Entropy of the five-colouring problem on the square lattice with third neighbours

The infinite square lattice with third neighbours has a site at each integer (x,y). Bonds join sites that differ by (1,0), (0,1), (2,0) or (0,2). Each site has one of the colours a, b, c, d, e, and δᵢⱼ is 1 for equal colours and 0 otherwise. The Boltzmann weight has a factor (1 − δᵢⱼ) for each bond. Z sums these weights on a box of N sites with free boundaries. Bound p = lim (ln Z)/N, the entropy per site.

Bounds are rounded outwards (lower ones down, upper ones up). Gaps and percentages come from the printed numbers, unless stated otherwise.

Label sublattices by x + y mod 3, and give the states a, b, c, d, e independent probabilities (1, 0, 0, 0, 0) on sublattice 0; (0, 0, 1/2, 0, 1/2) on sublattice 1; (0, 1/2, 0, 1/2, 0) on sublattice 2, which breaks no exclusion. No state has an entropy above p, so p ≥ 0.4620.

Order the sites by y, then x, and write the weight as a product of one factor W per site, which depends on that site and on a few earlier ones, its shield. Summing over the last site turns its W into a number R(shield), and so on backwards, so each site multiplies Z by between min R and max R. Moving a positive factor from some sites in one W to their translates in another leaves p unchanged, and can make R more even. Site 0 is the origin, and its shield is the first k of 1, 2, … = (−1,0), (−2,0), (0,−1), (0,−2), (1,−1), (2,−1), (2,−2), (1,−2), (3,−1), (3,−2), (4,−1), (−1,−1). Shield states are listed up to permuting the colours. States that break an exclusion within the shield cannot occur, and are left out.

With nothing moved, only the sites that interact with site 0 matter.
With the exclusion already obeyed on 1–2 and 3–4, W = (1 − δ₀₁)(1 − δ₀₂)(1 − δ₀₃)(1 − δ₀₄), so R(abab) = R(abba) = 3, R(abcd) = 1, and otherwise R = 2.
Hence 1 ≤ e^p ≤ 3, and 0.000 ≤ p ≤ 1.099.

At k = 6, move factors from 1,3 to 0,5 and 2,3 to 0,6.
With the exclusion already obeyed on 1–2, 3–4, 3–5, 3–6 and 5–6, W = (1 − δ₀₁)(1 − δ₀₂)(1 − δ₀₃)(1 − δ₀₄) · (4/3)^(δ₀₅ + δ₀₆ − δ₁₃ − δ₂₃). The 46 sums run from R(abcdab) = 1 to R(ababcd) = 2 + 3/4 = 11/4.
Hence 1 ≤ e^p ≤ 11/4, and 0.000 ≤ p ≤ 1.012.

Next, arbitrary moved factors are optimized for each side separately, the lower one by a local search. The upper bound is then the Markov entropy decomposition, which replaces the entropy per site by that of a site given its shield. Gaps are relative to Δ ≈ 0.603, the midpoint of the best bounds.
k | shield states | p ≥ | p ≤ | gap/Δ | time
4 | 7 | 0.000 | 1.099 | 182% | 0.09 s
5 | 20 | 0.000 | 1.099 | 182% | 0.09 s
6 | 46 | 0.000 | 0.953 | 158% | 0.1 s
7 | 139 | 0.000 | 0.953 | 158% | 0.1 s
8 | 326 | 0.000 | 0.774 | 128% | 0.2 s
9 | 966 | 0.000 | 0.770 | 128% | 0.3 s
10 | 2,386 | 0.000 | 0.754 | 125% | 1 s
11 | 7,146 | 0.000 | 0.748 | 124% | 6 s
12 | 17,140 | 0.000 | 0.743 | 123% | 39 s

The local search found no better lower bound with the larger shields, to the digits shown. No lower bound in the table beats the product state's, so the result is 0.4620 ≤ p ≤ 0.743. The Bethe approximation, 0.7169, is not excluded by the bounds. At k = 8, the upper bound is 1.099 with nothing moved, no better with one-site factors, 0.819 with pairs, 0.791 with triples, 0.776 with four-site factors and 0.774 with all. Leaving one site that doesn't interact with site 0 out of the k = 8 shield raises the unrounded upper bound by these shares of Δ: (1,−1) 18%, (2,−1) 18%, (2,−2) 18%, (1,−2) 30%.